Stability against breakup of p K⁺ d̄ π⁻

Four point charges move in continuous three-dimensional space, with H = Σ pᵢ²/2mᵢ + Σᵢ<ⱼ qᵢqⱼ/rᵢⱼ and ħ = 1. Particles 1 to 4 are d̄, p, K⁺, π⁻, with charges −1, +1, +1, −1 and masses 17.75, 8.88, 4.672, 1.321 in muon masses, so that energies are in muonic hartree. Only Coulomb forces act, and nothing decays. E is the bottom of the spectrum, at zero total momentum. Labels such as 12 name groups of particles. Is there a bound state, and by how much?

All bounds are rounded outwards (lower ones down, upper ones up). Percentages come from the printed numbers and, except the first trial function's, are rounded down.

By the HVZ theorem the continuum starts at the lowest breakup into two fragments. A trial energy proves binding only against lower bounds on those. A fragment with no attraction counts as 0, and a pair with attraction −g/r and ν = 1/mᵢ + 1/mⱼ has −g²/(2ν). Triples are bounded below by a verified local energy (Barta) or by their pairs. Upper bounds come from Gaussians or from their own breakups. Rounded outwards:
12 (d̄ p): g = 1, ν = 1/17.75 + 1/8.88, energy [−2.959445, −2.959444]
13 (d̄ K⁺): g = 1, ν = 1/17.75 + 1/4.672, energy [−1.849256, −1.849255]
24 (p π⁻): g = 1, ν = 1/8.88 + 1/1.321, energy [−0.574968, −0.574967]
34 (K⁺ π⁻): g = 1, ν = 1/4.672 + 1/1.321, energy [−0.514911, −0.514910]
123 (d̄ p K⁺): [−2.964960, −2.959444], not shown to be below its pair 12
124 (d̄ p π⁻): [−2.965160, −2.959444], not shown to be below its pair 12
134 (d̄ K⁺ π⁻): [−1.852020, −1.849255], not shown to be below its pair 13
234 (p K⁺ π⁻): [−0.598445, −0.594056], at least 3.3% below its pair 24

The breakups are:
fragments | their charges | energy
12 + 34 | 0, 0 | [−3.474356, −3.474354]
124 + 3 | −1, +1 | [−2.965160, −2.959444]
123 + 4 | +1, −1 | [−2.964960, −2.959444]
13 + 24 | 0, 0 | [−2.424224, −2.424222]
134 + 2 | −1, +1 | [−1.852020, −1.849255]
234 + 1 | +1, −1 | [−0.598445, −0.594056]
14 + 23 | −2, +2 | 0
The lowest is 12 + 34.

A first trial function is exp(−Σ aᵢⱼrᵢⱼ²), with a₁₂ = 9.9, a₁₃ = 0.026, a₂₄ = 0.0037, a₃₄ = 0.30 and the rest zero. Its kinetic energy is (3/2)Σaν ≈ (3/2)(9.9 × 0.1690 + 0.026 × 0.2704 + 0.0037 × 0.8696 + 0.30 × 0.9710) ≈ 2.96. Each ⟨1/r⟩ is √(8/(πΩ)), where Ω is the pair's resistance in a network of conductances aᵢⱼ: Ω₁₂ = 0.1010, Ω₁₃ = 33.72, Ω₁₄ = 36.20, Ω₂₃ = 33.80, Ω₂₄ = 36.27, Ω₃₄ = 3.298. The potential energy is −5.021 − 0.2748 + 0.2652 + 0.2745 − 0.2650 − 0.8787 ≈ −5.90. The total, about −2.94, is 15% short of −3.474356.

Sums of such Gaussians, with every aᵢⱼ locally optimized as a random search adds terms, under a growing cap on their widths, give in ball arithmetic the upper bounds U. Margins are relative, and rounded down.
Gaussians | U | margin below −3.474356 | seconds
1 | −2.9450 | −15.3% | 0.2
3 | −3.3647 | −3.16% | 0.7
8 | −3.4642 | −0.293% | 1.8
20 | −3.473345 | −0.0291% | 4.0
60 | −3.474198 | −0.00455% | 7.9
200 | −3.474274 | −0.00237% | 23

The best U stays 8.0×10⁻⁵ above the fragments' upper bound, with ⟨r₂₄⟩ = 55 in the last trial state. So no binding is found, though these bounds don't exclude it. A separate splitting of H into triples gives E ≥ −3.616, so the binding energy is at most 0.142.